Temple and Schur bounds for Fe₄ as a sulfide-bridged cubane

All 4 sites are Fe³⁺ (s = 5/2). H = Σ J Sᵢ·Sⱼ over 6 bonds (model values, cm⁻¹):
J = 230 on 2–4
J = 220 on 1–2
J = 200 on 1–3, 2–3, 3–4
J = 150 on 1–4
Bound E(S), the lowest energy of total spin S, and find the ground state's spin.

Bounds are rounded outwards (lower ones down, upper ones up), and the squared elements w and the terms of Schur's sum are rounded up. Errors and differences come from the printed numbers.

With S(…) summing spins, H is H₀ = 150 S₁·S₄ + 220 S(1,4)·S₂ + 200 S(1,2,4)·S₃ plus V = 10 S₂·S₄. If S(1,4) and S(1,2,4) have spins a and b, H₀ has Kambe's levels ε = −35 a(a+1) + 10 b(b+1) + 100 S(S+1) − 3150. Also 10 S₂·S₄ ≥ −10×(5/2)×(5/2 + 1) = −87.5.

By Weyl, a sector's nth level is at least its nth ε − 87.5; ρ is this bound for n = 2. Its first Kambe state has ⟨H⟩ = η ≥ E, where each bond of V adds J × projection factors × the dot product of the groups it joins. V's squared elements w to other states follow from 6j symbols, and only nonzero ones are listed. Temple gives E ≥ η − Σw/(ρ − η) if η < ρ. The Schur complement gives E ≥ L if L < ρ and Σ w/(ε − 87.5 − L) ≤ η − L.

S = 0, 6 multiplets: (a, b) = (5, 5/2) at ε = −4112.5, (4, 5/2) at −3762.5, (3, 5/2) at −3482.5, (2, 5/2) at −3272.5, …
  η = −4112.5 + 10×(1/2)×(−15) = −4187.5, and ρ = −3850.
  To (4, 5/2) at −3762.5: w = 10²×275/144 < 191
  Temple: E ≥ −4187.5 − 191/337.5 ≥ −4188.066.
  Schur: L = −4188.065 works, as 191/338.065 ≤ 0.565 ≤ 0.565.

S = 1, 15 multiplets: (a, b) = (5, 5/2) at ε = −3912.5, (5, 7/2) at −3842.5, (4, 3/2) at −3612.5, (4, 5/2) at −3562.5, …
  η = −3912.5 + 10×(1/2)×(−15) = −3987.5, and ρ = −3930.
  To (4, 5/2) at −3562.5: w = 10²×275/144 < 191
  Temple: E ≥ −3987.5 − 191/57.5 ≥ −3990.822.
  Schur: L = −3988.065 works, as 191/338.065 ≤ 0.565 ≤ 0.565.

Diagonalization certifies −4188.00985 ≤ E(0) ≤ −4188.00984. Errors from that upper end, relative to η − E ≈ −4187.5 + 4188.00984 = 0.50984, with Schur and Ritz keeping the lowest Kambe states exactly:
  Weyl: ≥ −4200 (2352%)
  Temple: ≥ −4188.066 (11%)
  1 state: ≥ −4188.065 (11%), ≤ −4187.5 (100%)
  2 states: ≥ −4188.00997 (0.025%), ≤ −4188.0085 (0.26%)
  3 states: ≥ −4188.00985 (<0.01%), ≤ −4188.00984 (<0.01%)
Second-order perturbation theory, −4187.5 − 191/350 ≈ −4188.046, is too low by 7.1% of η − E.

For other spins Weyl gives E(2) ≥ −3600 from (5, 5/2), E(3) ≥ −3000 from (5, 5/2), E(4) ≥ −2200 from (5, 5/2), and no less for the rest. So S = 0 is lowest, by between −3988.065 + 4188.00984 = 199.94484 and −3987.5 + 4188.00985 = 200.50985 cm⁻¹.